Boundary terms in a cluster bound for the t–J model on the chain at n = 3/5

Spin-½ electrons move on an infinite one-dimensional lattice, and the operators c are projected so that no site is doubly occupied. The bonds are j–(j+1). Each site has two bonds.

  H = Σ_bonds [−t T_ij + J(S_i·S_j − (1/4) n_i n_j)],

with T_ij = Σ_σ (c†_iσ c_jσ + h.c.), n_i = n_i↑ + n_i↓ and S_i the spin at i. Here t = 1 and J = 0.4. There are n = 3/5 electrons per site, and e is the ground-state energy per site.

Take 6 consecutive sites, numbered 1 to 6. Which equalities between the means of equivalent operators raise its lower bound on e most, starting from equal weights?

Bounds are rounded outwards (lower ones down, upper ones up). Gaps and percentages come from the printed numbers.

Averaging a ground state over the lattice's symmetries keeps its energy and gives equivalent terms equal means. So if a cluster operator h has the same total coefficient, for each type of term, as one cell of H − μ Σ n_i, then e − 0.6μ = ⟨h⟩, which is at least the lowest level λ of h over all sectors of particle number and Sᶻ. Each bound has its own best μ, and a cluster's means refer to a mixture of the lowest states of h with the right density. The cluster has the bonds 12 23 34 45 56. Equal weights give
  h = −0.2(T_12 + T_23 + T_34 + T_45 + T_56) + 0.08(S_1·S_2 + S_2·S_3 + S_3·S_4 + S_4·S_5 + S_5·S_6) − 0.02(n_1 n_2 + n_2 n_3 + n_3 n_4 + n_4 n_5 + n_5 n_6) − μ[(1/6)(n_1 + n_2 + n_3 + n_4 + n_5 + n_6)],
and e ≥ −0.7240 at μ ≈ 0.14. The largest sector has 90 states. Some of the means that should agree are (uncertified)
  T_12 0.729, T_23 0.587, T_34 0.576;
  S_1·S_2 −0.156, S_2·S_3 −0.153, S_3·S_4 −0.098;
  n_1 n_2 0.226, n_2 n_3 0.267, n_3 n_4 0.289;
  n_1 0.621, n_2 0.572, n_3 0.607.

Upper bounds come from trial states. Uncorrelated sites, filled at random, have energy −0.036. A Fermi sea with one fixed spin direction on each site (a net spin of 0.30 per site) gives e ≤ −0.6054. Matrix-product states of bond dimension 16, 40 and 100 give e ≤ −0.6811, −0.6824 and −0.6827. A gap is the distance from a lower bound to −0.6827, relative to the energy −0.036 + 0.6827 = 0.6467 gained over the uncorrelated sites.

If operators F and G are equivalent in the lattice, a multiple of F − G may be added to h, and the best one forces ⟨F⟩ = ⟨G⟩. Below, operators are averaged over the permutations generated by (1 6)(2 5)(3 4). We write S_ij = ½ c†_i σ c_j + h.c. (σ being the Pauli matrices). For the five types of operator whose means disagree most, among simple ones on up to three orbitals, imposing just the most violated relation gives
  n_2 T_13 − n_3 T_24, with mean 0.241: e ≥ −0.7194;
  T_13 − T_24, with mean 0.220: e ≥ −0.7200;
  S_3·S_45 − S_3·S_12, with mean 0.199: e ≥ −0.7187;
  n_3 T_12 − n_2 T_34, with mean 0.161: e ≥ −0.7191;
  T_12 − T_34, with mean 0.153: e ≥ −0.7193.
Each step below makes such trials and keeps the best, reoptimizing all coefficients.
step | F | G | ⟨F⟩, ⟨G⟩ before | both after | lower bound | its rise as a share of the starting gap
1 | S_3·S_45 | S_3·S_12 | −0.130, −0.329 | −0.228 | −0.7187 | 13%
2 | n_3 T_12 | n_2 T_34 | 0.518, 0.362 | 0.447 | −0.7141 | 11%
3 | n_3 T_12 | n_3 T_45 | 0.447, 0.383 | 0.420 | −0.7108 | 8.0%
4 | n_1 | n_2 | 0.641, 0.577 | 0.602 | −0.7092 | 3.9%
5 | n_2 T_14 | n_3 T_25 | 0.053, −0.019 | 0.017 | −0.7083 | 2.2%
6 | T_12 | T_34 | 0.629, 0.620 | 0.623 | −0.7080 | 0.7%
7 | T_13 | T_24 | 0.321, 0.306 | 0.312 | −0.7078 | 0.5%
8 | n_1 S_3·S_4 | n_3 S_5·S_6 | −0.079, −0.084 | −0.082 | −0.7077 | 0.2%
9 | n_1 S_2·S_3 | n_3 S_1·S_2 | −0.036, −0.040 | −0.038 | −0.7077 | 0%
10 | S_1·S_25 | S_2·S_36 | 0.049, 0.046 | 0.048 | −0.7076 | 0.2%

At step 4 the largest mismatch, 0.078 between T_14 and T_25, would have gained 0.0004, against 0.0016 for the one kept. Steps 1, 2, 3, 5, 7, 8, 9 and 10 bring in operators that h did not contain. Rounded to three decimals, the final certificate, at μ = 0.187, adds to h
  −0.009(S_3·S_45 − S_3·S_12) − 0.114(n_3 T_12 − n_2 T_34) + 0.156(n_3 T_12 − n_3 T_45) + 0.082(n_1 − n_2) − 0.003(n_2 T_14 − n_3 T_25) + 0.134(T_12 − T_34) + 0.013(T_13 − T_24) + 0.06(n_1 S_3·S_4 − n_3 S_5·S_6) + 0.05(n_1 S_2·S_3 − n_3 S_1·S_2) + 0.017(S_1·S_25 − S_2·S_36).
With 0, 1, 2, … electrons the lowest levels are about 0.00, −0.48, −0.74, −0.820, −0.820, −0.73, −0.48. The proved minimum gives e ≥ −0.8199 + 0.187 × 0.6 = −0.7077. A separate certificate, not shown, has less rounded coefficients, and its own minimum over all particle numbers gives −0.7076.

Optimizing the weights of H's terms imposes 8 relations and gives −0.7077. Whole families add to that:
family | more relations | lower bound | share of that gap closed
+ S_k·S_ij | 14 | −0.7076 | 0.4%
+ n_k S_i·S_j | 14 | −0.7076 | 0.4%
+ n_k T_ij | 14 | −0.7076 | 0.4%
+ the families on up to two orbitals together | 6 | −0.7077 | 0%
+ the families on up to three orbitals together | 52 | −0.7073 | 1.6%
The single families' largest mismatches at the optimized weights are S_3·S_56 −0.036 against S_2·S_45 −0.041; n_1 S_2·S_3 −0.036 against n_3 S_4·S_5 −0.039; n_3 T_25 0.021 against n_2 T_14 0.012.
The families n_k n_i n_j, T_ij, S_i·S_j and n_i n_j, with ten relations in all, gain next to nothing alone and have no row. The last row took 2 s from a warm start, and the ten chosen relations reach 98% of its gain over their starting point.

The gap 0.0246 of the best bound splits among the terms of H by the difference of their uncertified means:
term | coefficient per site | mean in the bound | in the best trial state | part of the gap
T_ij | −1 | 0.62382 | 0.60267 | 0.0212
S_i·S_j | 0.4 | −0.14170 | −0.13149 | 0.0041
n_i n_j | −0.1 | 0.26776 | 0.27446 | −0.0007

Result: −0.7073 ≤ e ≤ −0.6827, a gap of 3.8%. The lower bound comes from adding the families on up to three orbitals together, by a separate certificate that is not shown. The best mean-field energy found, −0.6054, is too high by 0.0773 to 0.1019.